Stretching zero-point energy of ethanethiol

Consider the 8 bonds of ethanethiol (SMILES CCS), with the dihedral C–C–S–H near 65°, leaving out all other motion: 1 is C–C (1.524 Å, a = 1.75 Å⁻¹); 2 is C–S (1.839 Å, a = 1.6 Å⁻¹); 3 is C–H (1.102 Å, a = 1.95 Å⁻¹); 4 is C–H (1.101 Å, a = 1.97 Å⁻¹); 5 is C–H (1.102 Å, a = 1.94 Å⁻¹); 6 is C–H (1.104 Å, a = 1.94 Å⁻¹); 7 is C–H (1.101 Å, a = 1.93 Å⁻¹); 8 is S–H (1.354 Å, a = 1.75 Å⁻¹). With Δrᵢ a bond's extension and aᵢ its Morse parameter, let xᵢ = aᵢΔrᵢ ∈ ℝ, pᵢ = −i∂/∂xᵢ and yᵢ = 1 − exp(−xᵢ). Wilson's kinetic matrix and B3LYP/def2-SVP force constants, rounded and without couplings under 0.4%, give symmetric matrices g and f. In cm⁻¹, H = p·gp + y·fy, with

p·gp = 8.6p₁² + 4.95p₂² + 68.9p₃² + 70.4p₄² + 68.2(p₅² + p₆²) + 67.5p₇² + 52.8p₈² − 3.3(p₁p₂ + p₆p₇) − 3.4(p₁p₃ + p₁p₆ + p₁p₇) − 3.5(p₁p₄ + p₁p₅) − 2.1p₂p₃ − 2.9p₂p₄ − 0.34p₂p₈ − 3.1p₃p₄ − 3.2(p₅p₆ + p₅p₇),
y·fy = 37100y₁² + 29300y₂² + 34800(y₃² + y₆²) + 34000y₄² + 35100y₅² + 35900y₇² + 33500y₈² + 3700y₁y₂ + 1100(y₁y₃ + y₁y₄ + y₁y₅ + y₁y₆ + y₂y₃ + y₂y₄) + 960y₁y₇ + 360y₂y₈ + 420y₃y₄ − 310y₃y₈ + 340y₅y₆ + 330y₅y₇ + 290y₆y₇.

Bound its lowest eigenvalue E. All claims are about this model, not about experiment.

Bounds, including any figure marked "at least", are rounded outwards (lower ones down, upper ones up); within lower bounds, ε and d·η/2 are rounded up, and the bonds' energies down. The percentages below come from the printed numbers.

Uncoupled, each bond would be a Morse oscillator with energy √(gᵢᵢfᵢᵢ) − gᵢᵢ/4, in all 562.704 + 379.597 + 1531.232 + 1529.526 + 1530.147 + 1523.521 + 1539.804 + 1316.762 = 9913.293. Since |2gᵢⱼpᵢpⱼ| ≤ ε(gᵢᵢpᵢ² + gⱼⱼpⱼ²) for ε = |gᵢⱼ|/√(gᵢᵢgⱼⱼ), and likewise for f, paying for the cross terms leaves the shares (0.39, 0.601, 0.85, 0.827, 0.879, 0.88, 0.88, 0.989) of the gᵢᵢ and (0.865, 0.901, 0.954, 0.959, 0.974, 0.974, 0.976, 0.989) of the fᵢᵢ. So E ≥ 327.23 + 279.5 + 1379.74 + 1363.25 + 1416.6 + 1411.26 + 1427.81 + 1302.27 = 8907.66, and with one quantum in bond 2 the next level is at least 9462.19.

Completing a square with any vector field F(x) gives p·gp ≥ div F − F·g⁻¹F. Take F = N(y − η) for a matrix N with diagonal d, so that div F = Σdᵢ(1 − yᵢ), and put η = f⁻¹d/2. What remains is a quadratic form, and

E ≥ tr N − d·η/2 whenever f − Nᵀg⁻¹N ⪰ 0.

For N = diag(371.8, 271.7, 1470.2, 1461.4, 1476.2, 1470.1, 1484.6, 1323.6) that matrix has the pivots 19300, 12700, 2730, 2100, 2500, 1940, 266, 0.239, and E ≥ 9329.6 − 91.04. The choice N = √(gf) makes the matrix vanish. Its trace is half the sum of the harmonic frequencies 720.6, 1127.8, 2659.8, 3033.5, 3069.2, 3116.5, 3120.4, 3136.9, which before their rounding is at least 9992.329. It has d = (554.33, 371.90, 1547.70, 1546.23, 1546.44, 1539.83, 1555.96, 1329.95) and η = (0.00564, 0.00503, 0.0220, 0.0224, 0.0217, 0.0218, 0.0214, 0.0199), whose unrounded values give d·η/2 ≤ 100.405.

From above, take the product of exp(−bᵢ(1 − mᵢ)xᵢ + bᵢyᵢ), with b = (65.68, 76.94, 22.47, 21.98, 22.69, 22.59, 23.06, 25.19) and means ⟨y⟩ = m = (0.00577, 0.00518, 0.022, 0.0224, 0.0217, 0.0218, 0.0214, 0.0199). Its energy is 4907.53 (kinetic) + 4907.26 (variances) + 100.30 (m·fm). Ritz's method multiplies it by polynomials in y. Each distance below is to the best opposite bound, 9891.924 or 9892.004, relative to the anharmonic correction 100.405.

method | bound | distance | time
N diagonal | ≥ 9238.56 | 651% | 40 ms
N on bonds that meet (34 entries) | ≥ 9883.8 | 8.2% | 80 ms
N full (64 entries) | ≥ 9891.924 | 0.080% | 30 ms
degree 0 (1 function) | ≤ 9915.1 | 23% | 60 ms
degree 2 (45 functions) | ≤ 9892.69 | 0.76% | 80 ms
degree 4 (495 functions) | ≤ 9892.023 | 0.099% | 100 ms
degree 6 (3003 functions) | ≤ 9892.004 | 0.080% | 300 ms

Temple's inequality cannot start, since 9462.19 is 430 below the trial energy. So 9891.924 ≤ E ≤ 9892.004 for ethanethiol, and the uncoupled value is too high by at least 21.

Forcing some entries of N to zero, and maximizing its trace again, shows what the 5 kinds of pair with the largest |NᵢⱼNⱼᵢ| are worth; the loss is the fall in the lower bound. Couplings are relative to the geometric mean of the diagonal, and the correlation of the y's is the Ritz state's.

pairs | bonds | in g | in f | correlation | loss
(1,2) | C–C, C–S | −0.253 | 0.056 | −0.157 | 96
(1,7) | C–C, C–H | −0.071 | 0.013 | −0.038 | 46
(1,4) | C–C, C–H | −0.071 | 0.015 | −0.038 | 47
(1,5) | C–C, C–H | −0.072 | 0.015 | −0.039 | 45
(1,3) | C–C, C–H | −0.070 | 0.015 | −0.038 | 45

For other masses, recalculate the full N, and the Ritz value at degree 6 with b and m adapted to the new g. A deuteron on bond 3 makes g₃₃ = 37.12 and 9486.166 ≤ E ≤ 9486.252. A deuteron on bond 4 makes g₄₄ = 37.97 and 9486.799 ≤ E ≤ 9486.886. A deuteron on bond 5 makes g₅₅ = 36.75 and 9486.969 ≤ E ≤ 9487.053. A deuteron on bond 6 makes g₆₆ = 36.75 and 9488.779 ≤ E ≤ 9488.863. A deuteron on bond 7 makes g₇₇ = 36.37 and 9484.378 ≤ E ≤ 9484.462. A deuteron on bond 8 makes g₈₈ = 27.21 and 9523.114 ≤ E ≤ 9523.193. In this model deuterium therefore prefers bond 7 (C–H), by at least 1.7 cm⁻¹.

Gaps and ratios use the printed bounds unless stated. Intermediate decimals and uncertified values are each rounded from full precision. The final lower bound is that of the full N, kept to eight decimals.